A lower bound worked in full for ClBN with N–B–Cl at 135°, (3e, 3o)

The model geometry is linear, with these bond lengths in Å: B–N 1.31; B–Cl 1.68. From there the angle N–B–Cl is set to 135°. H is the Coulomb Hamiltonian of 3 electrons in the 3 natural orbitals of a ²A′ CASSCF/def2-SVP solution, with 13 inner orbitals (11 a′, 2 a″) kept full.

Orbitals (Cs labels; main atomic weights):
1 (a″): π(B–N); N 2p 64%, B 2p 33%
2 (a′): in-plane π(B–N); N 2p 79%, B 2p 16%
3 (a″): π*(B–N); B 2p 59%, N 2p 35%

With E_pq = Σ_σ a†_pσ a_qσ, and leaving out the constant energy of the nuclei and inner orbitals, H = Σ h_pq E_pq + ½ Σ (pq|rs)(E_pq E_rs − δ_qr E_ps). The integrals below, rounded to whole millihartrees (mEh), define this finite model, whose lower bounds say nothing about the continuum. Those not related to them by permutation symmetry are zero.
h₁₁ = −1415, h₂₂ = −1455, h₃₃ = −978, h₁₃ = −234
(11|11) = 514, (22|22) = 574, (33|33) = 495, (11|22) = 492, (11|33) = 485, (22|33) = 463
(12|12) = 23, (13|13) = 145, (23|23) = 15
(11|13) = 105, (12|23) = 11, (13|22) = 126, (13|33) = 71

Enclose its lowest doublet energy E by a trial state and a certificate short enough to check.

Energy bounds are rounded outwards (lower ones down, upper ones up), and floors on eigenvalues and the certificate's constant are rounded down. Gaps come from the printed energies.

The determinant Φ with occupations |210⟩ has E₀ = 2h₁₁ + h₂₂ + (11|11) + 2(11|22) − (12|12) = −2810. These orthogonal functions have its spin:
E₃₁²Φ/2, with coupling to Φ (13|13) = 145, lies −2h₁₁ + 2h₃₃ − (11|11) + (33|33) − 2(11|22) + 2(22|33) + (12|12) − (23|23) = 805 above it
E₂₁E₃₂Φ, with squared norm 2 and coupling to Φ −h₁₃ − (11|13) + 2(12|23) − (13|22) = 25
On Φ and these, H − E₀ has the lower triangle [0; 145, 805; 25, 26, 690]. The coefficients 1, −0.17, −0.03 give E ≤ −2810 − 26.6493/1.0307 ≤ −2835.85. Full CI, which is numerically exact, gives E ≤ −2836.128, so the correlation energy E₀ − E is 26.128 mEh.

On 3 electrons, H is a sum over pairs of K = (h + h′)/2 + v, where h and h′ act on the pair's two electrons and v is their repulsion. A doublet has on average 1.5 singlet and 1.5 triplet pairs. Each costs at least K's lowest eigenvalue for its spin (the D condition). The normalized pair 11 has 2×(−1415)/2 + 514 = −901.0, and 12 has (−1415 − 1455)/2 + 492 ± 23. Here are K's blocks, as rounded lower triangles, each with a floor on its eigenvalues that was proved by exact elimination.
Singlet 11, 13, 22, 33: [−901.0; −17.0, −566.5; 23.0, 15.6, −881.0; 145.0, −65.1, 15.0, −483.0] ≥ −950.9
Singlet 12, 23: [−920.0; 20.0, −738.5] ≥ −922.2
Triplet 12, 23: [−966.0; 2.0, −768.5] ≥ −966.1
Triplet 13: −856.5
So E ≥ −1.5×950.9 − 1.5×966.1 = −2875.5, a gap of 151% of the correlation energy.

Holes give the Q condition. The full shell has the Fock elements F₁₁ = −1415 + 514 + 2×492 − 23 + 2×485 − 145 = 885, F₂₂ = −1455 + 574 + 2×492 − 23 + 2×463 − 15 = 991, F₃₃ = −978 + 495 + 2×485 − 145 + 2×463 − 15 = 1253 and F₁₃ = 183, and the energy tr(h + F) = −719. Its 3 holes have −F for h and the same repulsion, and form 1.5 singlet and 1.5 triplet pairs.
Singlet 11, 13, 22, 33: [−371.0; 19.1, −439.0; 23.0, 15.6, −417.0; 145.0, −29.0, 15.0, −758.0] ≥ −809.6
Singlet 12, 23: [−423.0; 45.5, −644.0] ≥ −653.1
Triplet 12, 23: [−469.0; −23.5, −674.0] ≥ −676.7
Triplet 13: −729.0
So E ≥ −719 − 1.5×809.6 − 1.5×729.0 = −3026.9, a gap of 730%.

Subtracting squares first does better. Let γ_pq = ⟨E_pq⟩ and Γ_pq,rs = Σ_στ ⟨a†_pσ a†_qτ a_sτ a_rσ⟩ = Γ_qp,sr = Γ_rs,pq in a real state, so that ⟨H⟩ = Σ h_pq γ_pq + ½ Σ (pr|qs) Γ_pq,rs. ‖B‖² is ⟨B†B⟩ summed over any spin components, P†_pq = a†_p↑a†_q↓ + a†_q↑a†_p↓ (one term if p = q), and σ_pq = a†_p σ a_q with Pauli's matrices.
s₁ = ‖σ₁₃ − 0.18σ₃₁ − 0.05σ₂₂ + 0.02σ₁₁‖² = 0.0984γ₁₁ + 0.0075γ₂₂ + 3γ₃₃ + 0.12γ₁₃ − 0.0012Γ₁₁,₁₁ + 0.002Γ₁₂,₁₂ + 0.004Γ₁₂,₂₁ − 2.0648Γ₁₃,₁₃ − 1.0324Γ₁₃,₃₁ − 0.0075Γ₂₂,₂₂ − 0.0984Γ₁₁,₁₃ + 1.08Γ₁₁,₃₃ + 0.164Γ₁₂,₂₃ + 0.082Γ₁₂,₃₂
s₂ = ‖P†₂₂ + 0.29P†₁₁ + 0.05P†₃₃‖² = 1.0866 − 0.0841γ₁₁ − γ₂₂ − 0.0025γ₃₃ + 0.04205Γ₁₁,₁₁ + 0.5Γ₂₂,₂₂ + 0.00125Γ₃₃,₃₃ + 0.29Γ₁₁,₂₂ + 0.0145Γ₁₁,₃₃ + 0.05Γ₂₂,₃₃
s₃ = ‖σ₁₁ − 0.02σ₁₃ − 0.02σ₂₂ + 0.01σ₃₁‖² = 3.0003γ₁₁ + 0.0012γ₂₂ + 0.0012γ₃₃ − 0.12γ₁₃ − 3Γ₁₁,₁₁ + 0.04Γ₁₂,₁₂ + 0.08Γ₁₂,₂₁ − 0.001Γ₁₃,₁₃ − 0.0005Γ₁₃,₃₁ − 0.0012Γ₂₂,₂₂ + 0.06Γ₁₁,₁₃ + 0.0012Γ₁₁,₃₃ − 0.0008Γ₁₂,₂₃ − 0.0004Γ₁₂,₃₂
s₄ = ‖P†₁₂‖² = 2 − γ₁₁ − γ₂₂ + Γ₁₂,₁₂ + Γ₁₂,₂₁

In ⟨H⟩ − 130s₁ − 75.4s₂ − 3.8s₃ − 4.8s₄, these coefficients change:
constant: −1.0866×75.4 − 2×4.8 ≥ −91.53
γ₁₁: −1415 − 0.0984×130 + 0.0841×75.4 − 3.0003×3.8 + 4.8 ≈ −1428.05
γ₂₂: −1455 − 0.0075×130 + 75.4 − 0.0012×3.8 + 4.8 ≈ −1375.78
γ₃₃: −978 − 3×130 + 0.0025×75.4 − 0.0012×3.8 ≈ −1367.82
γ₁₃: −468 − 0.12×130 + 0.12×3.8 ≈ −483.14
Γ₁₁,₁₁: 257 + 0.0012×130 − 0.04205×75.4 + 3×3.8 ≈ 265.39
Γ₁₂,₁₂: 492 − 0.002×130 − 0.04×3.8 − 4.8 ≈ 486.79
Γ₁₂,₂₁: 23 − 0.004×130 − 0.08×3.8 − 4.8 ≈ 17.38
Γ₁₃,₁₃: 485 + 2.0648×130 + 0.001×3.8 ≈ 753.43
Γ₁₃,₃₁: 145 + 1.0324×130 + 0.0005×3.8 ≈ 279.21
Γ₂₂,₂₂: 287 + 0.0075×130 − 0.5×75.4 + 0.0012×3.8 ≈ 250.28
Γ₃₃,₃₃: 247.5 − 0.00125×75.4 ≈ 247.41
Γ₁₁,₁₃: 210 + 0.0984×130 − 0.06×3.8 ≈ 222.56
Γ₁₁,₂₂: 23 − 0.29×75.4 ≈ 1.13
Γ₁₁,₃₃: 145 − 1.08×130 − 0.0145×75.4 − 0.0012×3.8 ≈ 3.5
Γ₁₂,₂₃: 22 − 0.164×130 + 0.0008×3.8 ≈ 0.68
Γ₁₂,₃₂: 252 − 0.082×130 + 0.0004×3.8 ≈ 241.34
Γ₂₂,₃₃: 15 − 0.05×75.4 = 11.23
Sharing each, unrounded, among its equal moments gives new integrals, and a new K.
Singlet 11, 13, 22, 33: [−897.28; −13.44, −365.29; 1.13, 15.56, −875.22; 3.50, −70.41, 11.23, −873.00] ≥ −897.82
Singlet 12, 23: [−897.75; 0.23, −893.80] ≥ −897.77
Triplet 12, 23: [−932.50; 0.46, −923.80] ≥ −932.53
Triplet 13: at least −923.73
So E ≥ −91.53 − 1.5×897.82 − 1.5×932.53 ≥ −2837.06, a gap of 3.6%, and with the short trial state −2837.06 ≤ E ≤ −2835.85.

What each square buys, with the weights optimized afresh each time:
square | E ≥ with those up to it | E ≥ with all but it
s₁ | −2847.5 | −2858.8
s₂ | −2845.3 | −2847.5
s₃ | −2837.2 | −2837.2
s₄ | −2837.1 | −2837.2

A semidefinite program over all squares of aa, a†a† and a†a (DQG) certifies −2836.405 (a gap of 1.1%, in 0.01 s). Adding T1 and T2′, the sums of two squares of cubic operators whose three-electron terms cancel, gives −2836.129 (exact but for rounding).